Six-state clock model on the 1/5-depleted square lattice, with J₁, J₁′, J₂ and J₂′

The infinite 1/5-depleted square lattice consists of the integer points (x, y) with x + 2y not divisible by 5, with metric R² = x² + y². Each site has an angle φ that is a multiple of 60°, and H = Σ 2J cos(φᵢ − φⱼ), counting each pair once, with couplings labelled by symmetry class.

class | R² | example | pairs per site
1 | 1 | (1,0) to (2,0) | 1
1′ | 1 | (0,1) to (1,1) | 1/2
2 | 2 | (1,0) to (0,1), ends share no class-1 neighbours | 1
2′ | 2 | (1,0) to (2,1), ends share 2 class-1 neighbours | 1/2

Bound the ground-state energy per site, E₀, for (J₁, J₁′, J₂, J₂′) = (2, 2, 1, 1) and (−3, −1, 1, 1).

With spatial averages C = ⟨2cos(φᵢ − φⱼ)⟩, the energy per site is E = J₁C₁ + (1/2)J₁′C₁′ + J₂C₂ + (1/2)J₂′C₂′. An inequality that holds in every state of a small cluster can be averaged over all the cluster's symmetry images. That makes it a linear constraint on these moments in any configuration, periodic or not. Below, a, b, c, … are the values on a cluster's sites, in order, and brackets give the classes of their pairs. Each step adds a constraint that the last optimum violates, and minimizes E again. The steps were picked from a wider search, with the final certificate known.

For (2, 2, 1, 1), E = 2C₁ + C₁′ + C₂ + (1/2)C₂′. Term by term, E ≥ −9 at the moments (C₁, C₁′, C₂, C₂′) = (−2, −2, −2, −2).
On the right triangle a (1,0), b (0,1), c (1,1) [ac in class 1; bc in 1′; ab in 2], with [ab] for 2cos(a − b), [ab] + 2[ac] + [bc] ≥ −4 in all 6³ states, so L₁ = 4 + 2C₁ + C₁′ + C₂ ≥ 0. It was −4 at the last optimum; now linear programming gives E ≥ −5 at (−2, −2, 2, −2).
On the right triangle a (1,0), b (2,0), c (1,1) [ab, ac in 1; bc in 2′], [ab] + [ac] + 2[bc] ≥ −4 in all 6³ states, so L₂ = 2 + C₁ + C₂′ ≥ 0. It was −2, but (0, −2, −2, −2) still reaches −5.
On the sites of L₁, 2[ab] + [ac] + [bc] ≥ −4 in all 6³ states, so L₃ = 4 + C₁ + C₁′ + 2C₂ ≥ 0. It was −2; now E ≥ −14/3 at (−2/3, −2, −2/3, −4/3).
On the sites of L₁, [ab] + [ac] + 2[bc] ≥ −4 in all 6³ states, so L₄ = 4 + C₁ + 2C₁′ + C₂ ≥ 0. It was −4/3; now E ≥ −9/2 at (−1, −1, −1, −1).
On the square a (1,0), b (2,0), c (1,1), d (2,1) [ab, ac, bd, cd in 1; ad, bc in 2′], [ab] + [ac] + [ad] + [bc] + [bd] + [cd] ≥ −4 in all 6⁴ states, so L₅ = 2 + 2C₁ + C₂′ ≥ 0. It was −1; now E ≥ −4 at (−1, −1, −1, 0).
The certificate is E + 4 = (1/4)L₁ + (1/4)L₃ + (1/4)L₄ + (1/2)L₅, in which no term is negative. From above, a search of periodic cells suggests φ = 300° where 2x − y ≡ 1, 4, 8, 12 mod 15; φ = 180° for 3, 7, 11, 14; otherwise φ = 60° (12-site cell). Per cell 2cos(φᵢ − φⱼ) sums to −12 over 12, −6 over 6, −12 over 12 and 3 over 6 pairs, and the moments are (−1, −1, −1, 1/2), so −4 ≤ E₀ ≤ −15/4. The gap, (1/2)·(1/2) = 1/4, comes from L₅ = 1/2. The search did not close it.
Relative to the ordering energy (a uniformly random configuration’s energy minus this one’s), 15/4, the gap went 140%, 33%, 33%, 24%, 20%, 6.7%, and dropping one constraint widens it to 16% (L₁), 16% (L₃), 16% (L₄) or 20% (L₅). The simpler choice of φ = 240° where 2x − y ≡ 4 mod 10; φ = 180° for 9; φ = 60° for 1; φ = 0° for 6; φ = 300° for 2, 8; otherwise φ = 120° (8-site cell) has moments (0, −3/2, −1, −2), so the certificate's nonzero terms are L₁ = 3/2 and L₃ = 1/2, and it lies (1/4)·(3/2) + (1/4)·(1/2) = 1/2 above the lower bound.

For (−3, −1, 1, 1), E = −3C₁ − (1/2)C₁′ + C₂ + (1/2)C₂′. With L₁ to L₅, E ≥ −10 at (2, 2, −2, −2).
On the sites of L₂, −2[ab] − [ac] + [bc] ≥ −4 in all 6³ states, so L₆ = 4 − 3C₁ + C₂′ ≥ 0. It was −4; now E ≥ −8 at (2, 2, −2, 2).
On the sites of L₁, 2[ab] − [ac] − [bc] ≥ −4 in all 6³ states, so L₇ = 4 − C₁ − C₁′ + 2C₂ ≥ 0. It was −4; now E ≥ −6 at (2, 2, 0, 2).
The certificate is E + 6 = (1/2)L₆ + (1/2)L₇ + (2 − C₁). Take φ = 240° where 3x + y ≡ 1, 2, 8, 9 mod 10; otherwise φ = 60° (8-site cell). Per cell 2cos(φᵢ − φⱼ) sums to 16 over 8, −8 over 4, −16 over 8 and 8 over 4 pairs, and the moments are (2, −2, −2, 2), so E₀ = −6.
Relative to the ordering energy, 6, the gap went 67%, 33%, 0, and dropping one constraint reopens it to 33% (L₆) or 33% (L₇). The simpler choice of φ = 0° everywhere has moments (2, 2, 2, 2), so the certificate's nonzero term is L₇ = 4, and it lies (1/2)·4 = 2 above the lower bound.

The searches whose results were kept took 0.06 s.